Vibrational levels v = 0 to 4 of ²⁰⁶Pb²H⁻

The ³Σ⁻ state of ²⁰⁶Pb²H⁻, not rotating and with electron spin ignored, is modelled in cm⁻¹ on the whole line by

H = −14.28 d²/dx² + V, V = 17260y² − 800y³ + 1200y⁴ − 400y⁵, y = 1 − e⁻ˣ < 1.

Here x = 1.3(r − 1.888) for a bond length r in Å, and the reduced mass 1.9946 u gives the kinetic coefficient K = 14.28. V was fitted to CCSD(T)/def2-TZVPPD energies from 1.55 to 2.62 Å (rms error 8 cm⁻¹ about its unrounded minimum) and made to keep a single well outside that range; the rounded numbers define H.

Enclose the eigenvalues E₀ < … < E₄. Could a single Morse curve have these 5 levels? All claims are about this model, not about experiment.

Bounds, including derived ones and any figure marked "at least", are rounded outwards (lower ones down, upper ones up). Unless stated otherwise, widths and differences come from the printed numbers.

A lower bound on E₄ from a trial function needs one on E₅ first. The Morse curve M = 17240(y − 0.002)² − 7 lies under V, since V − M ≈ 6.931 + 68.96y + 20y² − 800y³ + 1200y⁴ − 400y⁵ is never negative for y ≤ 1 (Sturm's theorem). Its levels, 990.3604(v + ½) − 14.28(v + ½)² − 7, are lower bounds by the min–max principle: E₀ ≥ 484.6, E₁ ≥ 1446.4, E₂ ≥ 2379.6, E₃ ≥ 3284.3, E₄ ≥ 4160.4 and E₅ ≥ 5008.0.

As trial functions take φ_v = exp(−(34.37 − v)x − 35e⁻ˣ) L_v^(68.74 − 2v)(70e⁻ˣ), with L a Laguerre polynomial. They are the eigenfunctions of a Morse curve close to 17493(y − 0.00371)², and their mean energies ε and variances σ² are rational. Kato's inequalities, ε − σ²/(β − ε) ≤ E_v ≤ ε + σ²/(ε − α) for E_(v−1) ≤ α < ε < β ≤ E_(v+1), pass each level's best bound so far to its neighbour. Going down, the first step is 4186.200 − 830.4/(5008.0 − 4186.200) for E₄. Going up from E₀ ≤ 493.57, the first step is 1458.577 + 260.5/965.007 for E₁.

v | ε | σ² | lower | upper
0 | 493.566 | 139.9 | 493.42 | 493.57
1 | 1458.577 | 260.5 | 1458.29 | 1458.85
2 | 2395.781 | 280.9 | 2395.47 | 2396.09
3 | 3305.033 | 410.8 | 3304.56 | 3305.49
4 | 4186.200 | 830.4 | 4185.18 | 4187.15

Lehmann's method uses all functions at once: if (H − λ)(H − 5008.0) is negative on a j-dimensional space, at least j levels lie between λ and 5008.0, and as at most 5 lie below that, E_(5−j) > λ. Take exp(−(30.37 + k)x − 35e⁻ˣ) for k = 0, …, N − 1, which span φ₀ to φ₄ at N = 5. With Ritz values from above, the widths, in parts per million of the fundamental (965.1 cm⁻¹), are as follows. The first row is the table above, and the others are taken before rounding. Only the first row's time includes optimizing the exponents.

functions | E₀ | E₁ | E₂ | E₃ | E₄ | time
one each | 160 | 580 | 640 | 960 | 2000 | 500 ms
N = 5 | 1.2 | 14 | 60 | 210 | 980 | 7 ms
N = 9 | <0.001 | <0.001 | 0.0097 | 0.083 | 0.43 | 10 ms
N = 13 | <0.001 | <0.001 | <0.001 | <0.001 | <0.001 | 10 ms

Combining the same 5 functions divides the width by 130 for E₀, and by 2.0 for E₄. For v = 1 and 2, ε is provably below E_v (by up to 0.020), so the mean alone would have been a false upper bound. The best of these enclosures for ²⁰⁶Pb²H⁻, rounded outwards, are:

v | E_v | E_v − 2E_(v−1) + E_(v−2)
0 | [493.44119, 493.44120] | –
1 | [1458.58207, 1458.58208] | –
2 | [2395.80132, 2395.80133] | [−27.92165, −27.92161]
3 | [3304.95889, 3304.95890] | [−28.06170, −28.06166]
4 | [4185.92917, 4185.92918] | [−28.18731, −28.18727]

A Morse spectrum has equal second differences, so these levels are not one. Extrapolating it from the lowest three gives 6E₂ − 8E₁ + 3E₀ for v = 4. That lies in [4186.47485, 4186.47502], and is too high by at least 0.54 cm⁻¹.

Gaps and ratios use the printed bounds unless stated. Intermediate decimals and uncertified values are each rounded from full precision.